Two strictly correlated electrons in a dome-shaped cloud with an exponential core

In continuous three-dimensional space, two electrons have a density ρ that is the sum of a part ∝ exp(−2r), holding 1, and a part ∝ (1 − r²/36)² for r < 6, holding 1. Pairs at distance d repel with w = 1/d. V is the least mean repulsion of any plan, a joint distribution of the two positions with density ρ.

Bounds on the repulsion are rounded outwards (lower ones down, upper ones up). Gaps come from the printed numbers.

The distance is at most r₁ + r₂, with equality on opposite sides of the centre. Its mean is therefore at most ∫rρ = 1·1.5 + 1·3.28125 = 4.78125, and as w is falling and convex, V ≥ w(∫rρ) ≥ 0.209. Placing the second electron at −r₁ gives V ≤ ∫ρ/(4r) ≤ 0.342. Convexity also makes it best to match small radii with large ones, since swapping partners brings two distances closer together whenever one pair has both larger radii. With N(r) the mean number within r, the optimal plan has N(r₁) = t and N(r₂) = 2 − t, for t uniform in (0, 1). The two radii meet at r = 2.21.

To bound its energy, cut t into K equal slices. Since w is convex, a pair's mean repulsion in a slice is at least w at its mean distance (Jensen), and at most the chord of w there, drawn across all distances that the positions' ranges allow (w at the least, if they are unbounded). For K = 5, with the chords from unrounded radii:
t | inner radius | outer radius | mean distance | repulsion ≥ | ≤
0 to 0.2 | 0 to 0.751 | 4.33 to ∞ | 0.518 + 4.82 | 0.1873 | 0.2309
0.2 to 0.4 | 0.751 to 1.09 | 3.70 to 4.33 | 0.9262 + 4.003 | 0.2028 | 0.2049
0.4 to 0.6 | 1.09 to 1.43 | 3.16 to 3.70 | 1.26 + 3.43 | 0.2132 | 0.2151
0.6 to 0.8 | 1.43 to 1.79 | 2.67 to 3.16 | 1.609 + 2.912 | 0.2211 | 0.2233
0.8 to 1 | 1.79 to 2.21 | 2.21 to 2.67 | 1.996 + 2.432 | 0.2258 | 0.2281

Averaging over the slices, with the last upper bound standing for V in gap/V:
K | V ≥ | V ≤ | gap/V | time
1 | 0.209 | 0.454 | 117% | <0.01 s
2 | 0.209 | 0.264 | 26% | <0.01 s
5 | 0.21004 | 0.22046 | 5.0% | 0.01 s
20 | 0.21015 | 0.21129 | 0.54% | 0.03 s
100 | 0.210161 | 0.210277 | 0.055% | 0.1 s
500 | 0.2101623 | 0.2101835 | 0.010% | 0.7 s

The dual certificate is the Kantorovich potential u, with u′(r) = w′(r + f), where f is the partner's radius, and u(∞) = 0. Then u(r₁) + u(r₂) − w(d) is greatest on the plan, where it equals 0.411, so V = ∫ρu − 0.411. Uncertified values:
r | N(r) | f | w(r + f) | u(r) | u(f)
0.22 | 0.010 | 5.48 | 0.175 | 0.406 | 0.181
0.4 | 0.049 | 5.06 | 0.183 | 0.400 | 0.194
0.65 | 0.148 | 4.53 | 0.193 | 0.391 | 0.213
0.93 | 0.301 | 3.99 | 0.203 | 0.380 | 0.234
1.2 | 0.464 | 3.52 | 0.212 | 0.368 | 0.255
1.4 | 0.583 | 3.21 | 0.217 | 0.359 | 0.269
1.7 | 0.750 | 2.79 | 0.223 | 0.345 | 0.290
2 | 0.903 | 2.42 | 0.226 | 0.330 | 0.308
2.3 | 1.043 | 2.11 | 0.227 | 0.314 | 0.324
2.9 | 1.296 | 1.62 | 0.221 | 0.284 | 0.349
3.7 | 1.599 | 1.096 | 0.209 | 0.247 | 0.373
4.5 | 1.844 | 0.666 | 0.194 | 0.214 | 0.391